Hydrogen in a hard sphere with a tetrahedral field and a magnetic field

In atomic units and without spin, H = ½(p + A)² − 1/r + 0.1(x²z − y²z), with A = 0.45(−y, x, 0), in the continuum ball r < 3, with ψ = 0 at its wall. Enclose E, the lowest level with L_z ≡ 0 mod 2. Levels are counted within that sector.

Bounds are rounded outwards (lower ones and floors down, upper ones up). Gaps come from the printed numbers.

Split off U = 0.1(x²z − y²z) + 0.10125(x² + y²), which is at least −1.0395 in the ball. The rest, including 0.45L_z, separates, and local energies bound its first levels:
level | orbital (m) | at least | with U = −1.0395
1 | 1s | −0.424 | −1.464
2 | 3d (−2) | 0.392 | −0.648
3 | 2p (0) | 0.481 | −0.559
4 | 2s | 1.111 | 0.071
5 | 3d (0) | 1.292 | 0.252
6 | 4f (−2) | 1.303 | 0.263
7 | 5g (−4) | 1.437 | 0.397
8 | 3d (2) | 2.192 | 1.152

Try f = (3 − r)Y(0, 0), where Y(ℓ, m) are normalized spherical harmonics with Condon–Shortley signs.
  (x²z − y²z)Y(0, 0) = r³[(√210/105)Y(3, 2) + (√210/105)Y(3, −2)], and ⟨r³⟩ = 135/28.
  (x² + y²)Y(0, 0) = r²[(2/3)Y(0, 0) − (2√5/15)Y(2, 0)], and ⟨r²⟩ = 18/7.
With ⟨½p²⟩ = 5/9 and ⟨1/r⟩ = 5/6, ⟨H⟩ ≈ 5/9 − 5/6 + 0.17357, so E ≤ −0.104, and the variance is 0.4291. Temple's bound E ≥ ⟨H⟩ − variance/(ρ − ⟨H⟩) needs a floor ρ under level 2 but above ⟨H⟩, and −0.648 is too low.

To raise it, replace U by sU − 1.0395(1 − s), so that every level rises with s. A floor ρ for one level then stays valid at larger s. There, each negative root of (H − ρ)v = μ(H − ρ)²v in a basis gives a floor ρ + 1/μ for one of the levels below (Lehmann). With 511 polynomials, and each s chosen beforehand from their Ritz values:
s | floor used | new floors, from level 1 | seconds, given the matrices
0.45 | 1.152 for level 8 | −0.949, −0.064, −0.011, 0.612, 0.808, 0.859, 1.065 | 0.5
0.55 | 1.065 for level 7 | −0.835, 0.054, 0.122, 0.728, 0.932, 0.991 | 0.1
0.7 | 0.932 for level 5 | −0.665, 0.227, 0.322, 0.900 | 0.1
1 | 0.900 for level 4 | −0.324, 0.567, 0.724 | 0.1
With ρ = 0.567 as the floor for level 2, the single function f gives E ≥ −0.1042 − 0.4291/0.6712 ≥ −0.75. Two orthogonal functions, each normalized, do better:
function | row of H | row of H² | coefficient
(3 − r)Y(0, 0) | −0.104, 0.556 | 0.4399, 0.8487 | 5
(3 − r)(r − 3/2)Y(0, 0) | 0.556, 1.369 | 0.8487, 4.0446 | −1
That mixture has ⟨H⟩ ≈ −6.791/26 ≈ −0.261, ⟨H²⟩ ≈ 6.5551/26 ≈ 0.2521 and variance 0.184, so −0.49 ≤ E ≤ −0.26.

Lehmann's lower bound is Temple's for the best mixture. Here it and Ritz's upper bound use polynomials in r, x, y and z that vanish at the wall, and Δ ≈ 0.892 is the distance to level 2.
degree | functions | Lehmann from 0.567 | Ritz | gap/Δ | seconds, given the matrices
1 | 1 | −0.75 | −0.10 | 0.73 | 0.003
2 | 3 | −0.49 | −0.29 | 0.22 | 0.004
3 | 8 | −0.342 | −0.320 | 0.025 | 0.004
4 | 16 | −0.3266 | −0.3235 | 0.0035 | 0.004
5 | 29 | −0.32414 | −0.32397 | 1.9e-4 | 0.004
7 | 72 | −0.324004 | −0.323988 | 1.8e-5 | 0.007
9 | 145 | −0.32398974 | −0.32398961 | 1.5e-7 | 0.02
The first floor, −0.648, is below E itself.

The best function has ⟨x²z − y²z⟩ ≈ −0.0440 (f has 0) and ⟨x² + y²⟩ ≈ 0.949 (f has 1.71), and its largest weights are 0.9979 on Y(0, 0), 0.0011 on Y(2, 0), 7.6e-4 on Y(3, −2), 2.0e-4 on Y(3, 2) and 1.7e-6 on Y(4, −4) (uncertified).

Scaling the applied fields:
factor | steps in s | level 2's floor before | after | lower | upper
0.1 | 1 | 0.377 | 0.482 | −0.42290 | −0.42289
0.3 | 1 | 0.169 | 0.490 | −0.41440 | −0.41439
0.7 | 4 | −0.247 | 0.530 | −0.37331 | −0.37329
1 | 4 | −0.648 | 0.567 | −0.32399 | −0.32398
1.3 | 5 | −1.230 | 0.409 | −0.26192 | −0.26191